From DQ towards DQG, one inequality at a time: nitrosamine (H₂NNO) with N1–H1 at 2 Å, (4e, 4o)

The model geometry is planar Cs, with these bond lengths in Å: N1–N2 1.32; N2–O 1.20; N1–H1 1.02; N1–H2 1.01. Angles: O–N2–N1 115°, H1–N1–N2 120°, H2–N1–N2 118°. Dihedral: H1–N1–N2–O 0°. From there N1–H1 is set to 2 Å, the pieces moving rigidly. H is the Coulomb Hamiltonian of 4 electrons in the 4 natural orbitals of a ¹A′ CASSCF/cc-pVDZ solution, with 10 inner orbitals (9 a′, 1 a″) kept full. This finite model is defined by its integrals in double precision, and its lower bounds say nothing about the continuum.

Orbitals (Cs labels; main atomic weights):
1 (a″): π(N2–O); O 2p 64%, N2 2p 27%
2 (a′): σ(N1–H1); H1 1s 45%, N1 2p 40%
3 (a′): σ*(N1–H1); H1 1s 54%, N1 2p 31%
4 (a″): π*(N1–N2, N2–O); N2 2p 52%, O 2p 34%

The determinant Φ with occupations |2200⟩ lies at −184.6351 hartree. E is H's lowest singlet eigenvalue, in millihartree (mEh) from there, and −E will be called the correlation energy. Starting from the DQ lower bound, how much does each short violated inequality of type G buy?

Energy bounds are rounded outwards (lower ones down, upper ones up). The gaps and percentages that follow come from the printed numbers.

⟨H⟩ is linear in the one- and two-electron density matrices (the moments), so its minimum under conditions that every state obeys is a lower bound, here certified in interval arithmetic. The minimizing moments are called the optimum. With annihilators a, occupations n = a†a and their total N, ⟨B†B⟩ ≥ 0 for any linear combination B of monomials aa (D), a†a† (Q) or a†a (G). The moments are spin-invariant, and obey the sum rules ⟨X(N − 4)⟩ = ⟨XS_z⟩ = 0 for X = 1 or a†a.

Full CI (12 ¹A′ functions) gives a state Ψ with the leading weights |2200⟩ 0.822, |2020⟩ 0.131, |0202⟩ 0.039, |0022⟩ 0.0065, |1111⟩ 0.0014 and occupations 1.908, 1.723, 0.277, 0.092. Ψ proves E ≤ −115.285 and is numerically exact, so a lower bound's gap to that is its own slack. DQ gives E ≥ −184.1, a gap of 60% of the correlation energy, and DQG gives E ≥ −116.402 (0.97%, in 0.02 s). Each step below finds a few monomials that expose a violation in the last optimum, imposes the condition on all their combinations (a small block of its matrix), and minimizes again. Progress is given as a share of the way from DQ to DQG. Moments are uncertified, and those of the DQ optimum include the occupations 1.693, 1.595, 0.405, 0.307.

Step 1. The optimum violates G on orbitals 1 [π(N2–O)] and 2 [σ(N1–H1)]. For B = a†₁↑a₂↓, B†B = (1−n₁↑)n₂↓ = n₂↓ − n₁↑n₂↓ has the mean 0.039 in Ψ, but −0.069 in that optimum. Then E ≥ −182.5, up by 1.6, and 2.4% of the way.

Step 2. The optimum violates G on orbitals 1 [π(N2–O)], 2 [σ(N1–H1)], 3 [σ*(N1–H1)] and 4 [π*(N1–N2, N2–O)]. Take B₁ = a†₄↑a₂↓ and B₂ = a†₁↑a₃↓.
rounded mean of | Ψ | after step 1
B₁†B₁ = n₂↓(1−n₄↑) = n₂↓ − n₂↓n₄↑ | 0.823 | 0.709
B₂†B₂ = (1−n₁↑)n₃↓ = n₃↓ − n₁↑n₃↓ | 0.007 | 0.068
B₁†B₂ = a†₂↓a₄↑a†₁↑a₃↓ = a†₁↑a†₂↓a₄↑a₃↓ | −0.020 | −0.343
In the last column the cross term's size exceeds the Cauchy–Schwarz limit √(0.709×0.068) = 0.220. For B = B₁ + 2B₂, ⟨B†B⟩ = 0.709 + 4×0.068 − 4×0.343 = −0.391, against 0.771 in Ψ. Then E ≥ −178.7, up by 3.8, and 8.0% of the way.

Step 3. The optimum violates G on orbitals 1 [π(N2–O)], 2 [σ(N1–H1)], 3 [σ*(N1–H1)] and 4 [π*(N1–N2, N2–O)]. Take B₁ = a†₃↑a₂↑, B₂ = a†₂↓a₃↓ and B₃ = a†₁↑a₄↑.
rounded mean of | Ψ | after step 2
B₁†B₁ = n₂↑(1−n₃↑) = n₂↑ − n₂↑n₃↑ | 0.861 | 0.859
B₂†B₂ = (1−n₂↓)n₃↓ = n₃↓ − n₂↓n₃↓ | 0.138 | 0.141
B₃†B₃ = (1−n₁↑)n₄↑ = n₄↑ − n₁↑n₄↑ | 0.046 | 0.107
B₁†B₂ = a†₂↑a₃↑a†₂↓a₃↓ = a†₂↑a†₂↓a₃↓a₃↑ | −0.344 | −0.347
B₁†B₃ = a†₂↑a₃↑a†₁↑a₄↑ = −a†₁↑a†₂↑a₄↑a₃↑ | 0.005 | 0.294
B₂†B₃ = a†₃↓a₂↓a†₁↑a₄↑ = −a†₁↑a†₃↓a₄↑a₂↓ | −0.003 | 0.014
For B = B₁ + B₂ − B₃, the last column gives ⟨B†B⟩ = 0.859 + 0.141 + 0.107 − 2×0.347 − 2×0.294 − 2×0.014 = −0.203, against 0.353 in Ψ. Then E ≥ −160.8, up by 17.9, and 34% of the way.

Step 4. The optimum violates G on orbitals 1 [π(N2–O)], 2 [σ(N1–H1)], 3 [σ*(N1–H1)] and 4 [π*(N1–N2, N2–O)]. Take B₁ = a†₃↓a₂↓, B₂ = a†₂↑a₃↑ and B₃ = a†₁↑a₄↑.
rounded mean of | Ψ | after step 3
B₁†B₁ = n₂↓(1−n₃↓) = n₂↓ − n₂↓n₃↓ | 0.861 | 0.836
B₂†B₂ = (1−n₂↑)n₃↑ = n₃↑ − n₂↑n₃↑ | 0.138 | 0.164
B₃†B₃ = (1−n₁↑)n₄↑ = n₄↑ − n₁↑n₄↑ | 0.046 | 0.134
B₁†B₂ = a†₂↓a₃↓a†₂↑a₃↑ = a†₂↑a†₂↓a₃↓a₃↑ | −0.344 | −0.306
B₁†B₃ = a†₂↓a₃↓a†₁↑a₄↑ = −a†₁↑a†₂↓a₄↑a₃↓ | 0.020 | 0.263
B₂†B₃ = a†₃↑a₂↑a†₁↑a₄↑ = −a†₁↑a†₃↑a₄↑a₂↑ | −0.011 | 0.088
For B = B₁ + 2B₂ − 2B₃, the last column gives ⟨B†B⟩ = 0.836 + 4×0.164 + 4×0.134 − 4×0.306 − 4×0.263 − 8×0.088 = −0.952, against 0.229 in Ψ. Then E ≥ −152.5, up by 8.3, and 47% of the way.

Step 5. The optimum violates G on orbitals 1 [π(N2–O)], 2 [σ(N1–H1)] and 3 [σ*(N1–H1)]. Take B₁ = a†₁↑a₃↓ and B₂ = a†₁↑a₂↓.
rounded mean of | Ψ | after step 4
B₁†B₁ = (1−n₁↑)n₃↓ = n₃↓ − n₁↑n₃↓ | 0.007 | 0.085
B₂†B₂ = (1−n₁↑)n₂↓ = n₂↓ − n₁↑n₂↓ | 0.039 | 0.000
B₁†B₂ = (1 − n₁↑)a†₃↓a₂↓ | −0.001 | −0.066
In the last column B₂ has a mean square of about zero, which by Cauchy–Schwarz leaves no room for such a cross term. For B = B₁ + B₂, ⟨B†B⟩ = 0.085 + 0.000 − 2×0.066 = −0.047, against 0.044 in Ψ. Then E ≥ −149.7, up by 2.8, and 51% of the way.

Step 6. The optimum violates G on orbitals 1 [π(N2–O)], 2 [σ(N1–H1)], 3 [σ*(N1–H1)] and 4 [π*(N1–N2, N2–O)]. Take B₁ = a†₂↑a₁↓ and B₂ = a†₃↑a₄↓.
rounded mean of | Ψ | after step 5
B₁†B₁ = n₁↓(1−n₂↑) = n₁↓ − n₁↓n₂↑ | 0.131 | 0.012
B₂†B₂ = (1−n₃↑)n₄↓ = n₄↓ − n₃↑n₄↓ | 0.039 | 0.008
B₁†B₂ = a†₁↓a₂↑a†₃↑a₄↓ = a†₁↓a†₃↑a₄↓a₂↑ | 0.003 | 0.028
In the last column the cross term's size exceeds the Cauchy–Schwarz limit √(0.012×0.008) = 0.010. For B = B₁ − B₂, ⟨B†B⟩ = 0.012 + 0.008 − 2×0.028 = −0.036, against 0.164 in Ψ. Then E ≥ −149.0, up by 0.7, and 52% of the way.

Step 7. The optimum violates G on orbitals 1 [π(N2–O)], 2 [σ(N1–H1)], 3 [σ*(N1–H1)] and 4 [π*(N1–N2, N2–O)]. Take B₁ = a†₄↓a₁↓, B₂ = a†₃↓a₂↓ and B₃ = a†₁↑a₄↑.
rounded mean of | Ψ | after step 6
B₁†B₁ = n₁↓(1−n₄↓) = n₁↓ − n₁↓n₄↓ | 0.954 | 0.886
B₂†B₂ = n₂↓(1−n₃↓) = n₂↓ − n₂↓n₃↓ | 0.861 | 0.879
B₃†B₃ = (1−n₁↑)n₄↑ = n₄↑ − n₁↑n₄↑ | 0.046 | 0.114
B₁†B₂ = a†₁↓a₄↓a†₃↓a₂↓ = −a†₁↓a†₃↓a₄↓a₂↓ | −0.011 | −0.043
B₁†B₃ = a†₁↓a₄↓a†₁↑a₄↑ = a†₁↑a†₁↓a₄↓a₄↑ | −0.208 | −0.270
B₂†B₃ = a†₂↓a₃↓a†₁↑a₄↑ = −a†₁↑a†₂↓a₄↑a₃↓ | 0.020 | 0.249
For B = B₁ − B₂ + 3B₃, the last column gives ⟨B†B⟩ = 0.886 + 0.879 + 9×0.114 + 2×0.043 − 6×0.270 − 6×0.249 = −0.237, against 0.883 in Ψ. Then E ≥ −147.4, up by 1.6, and 54% of the way.

Step 8. The optimum violates G on orbitals 1 [π(N2–O)], 2 [σ(N1–H1)], 3 [σ*(N1–H1)] and 4 [π*(N1–N2, N2–O)]. Take B₁ = a†₄↑a₂↓, B₂ = a†₁↑a₃↓ and B₃ = a†₄↑a₃↓.
rounded mean of | Ψ | after step 7
B₁†B₁ = n₂↓(1−n₄↑) = n₂↓ − n₂↓n₄↑ | 0.823 | 0.795
B₂†B₂ = (1−n₁↑)n₃↓ = n₃↓ − n₁↑n₃↓ | 0.007 | 0.066
B₃†B₃ = n₃↓(1−n₄↑) = n₃↓ − n₃↓n₄↑ | 0.131 | 0.020
B₁†B₂ = a†₂↓a₄↑a†₁↑a₃↓ = a†₁↑a†₂↓a₄↑a₃↓ | −0.020 | −0.228
B₁†B₃ = (1 − n₄↑)a†₂↓a₃↓ | 0.001 | 0.032
B₂†B₃ = −n₃↓a†₄↑a₁↑ | 0.001 | 0.029
For B = B₁ + 3B₂ − 2B₃, the last column gives ⟨B†B⟩ = 0.795 + 9×0.066 + 4×0.020 − 6×0.228 − 4×0.032 − 12×0.029 = −0.375, against 1.274 in Ψ. Then E ≥ −147.0, up by 0.4, and 55% of the way.

Step 9. The optimum violates G on orbitals 1 [π(N2–O)], 2 [σ(N1–H1)], 3 [σ*(N1–H1)] and 4 [π*(N1–N2, N2–O)]. Take B₁ = a†₄↑a₂↓, B₂ = a†₁↑a₃↓ and B₃ = a†₁↑a₂↓.
rounded mean of | Ψ | after step 8
B₁†B₁ = n₂↓(1−n₄↑) = n₂↓ − n₂↓n₄↑ | 0.823 | 0.796
B₂†B₂ = (1−n₁↑)n₃↓ = n₃↓ − n₁↑n₃↓ | 0.007 | 0.063
B₃†B₃ = (1−n₁↑)n₂↓ = n₂↓ − n₁↑n₂↓ | 0.039 | 0.012
B₁†B₂ = a†₂↓a₄↑a†₁↑a₃↓ = a†₁↑a†₂↓a₄↑a₃↓ | −0.020 | −0.224
B₁†B₃ = −n₂↓a†₁↑a₄↑ | −0.001 | 0.019
B₂†B₃ = (1 − n₁↑)a†₃↓a₂↓ | −0.001 | −0.028
For B = B₁ + 3B₂ + 2B₃, the last column gives ⟨B†B⟩ = 0.796 + 9×0.063 + 4×0.012 − 6×0.224 + 4×0.019 − 12×0.028 = −0.193, against 0.906 in Ψ. Then E ≥ −146.0, up by 1.0, and 56% of the way.

Step 10. The optimum violates G on orbitals 1 [π(N2–O)], 2 [σ(N1–H1)] and 3 [σ*(N1–H1)]. Take B₁ = n₁↑, B₂ = n₂↓ and B₃ = n₃↓.
rounded mean of | Ψ | after step 9
B₁†B₁ = n₁↑ | 0.954 | 0.868
B₂†B₂ = n₂↓ | 0.862 | 0.856
B₃†B₃ = n₃↓ | 0.138 | 0.144
B₁†B₂ = n₁↑n₂↓ | 0.823 | 0.855
B₁†B₃ = n₁↑n₃↓ | 0.131 | 0.072
B₂†B₃ = n₂↓n₃↓ | 0.000 | 0.000
For B = 2B₁ − 2B₂ − B₃, the last column gives ⟨B†B⟩ = 4×0.868 + 4×0.856 + 0.144 − 8×0.855 − 4×0.072 + 4×0.000 = −0.088, against 0.294 in Ψ. Then E ≥ −145.4, up by 0.6, and 57% of the way.

Some later steps, taken in the same way:
step | type | the block's lowest eigenvalue | E ≥ | of the way | gap over −E
11 | G | −0.0080 | −145.1 | 58% | 26%

At step 10, withdrawing the block of step 1, 2, 3, 4, 5, 6, 7, 8, 9 or 10 would cost under 0.1, under 0.1, 17.0, 5.1, under 0.1, 0.1, 2.2, 0.3, 1.5 or 0.6 mEh. After step 11 the search finds nothing more to add. After step 11, the whole matrix still has an eigenvalue of −0.27 in G.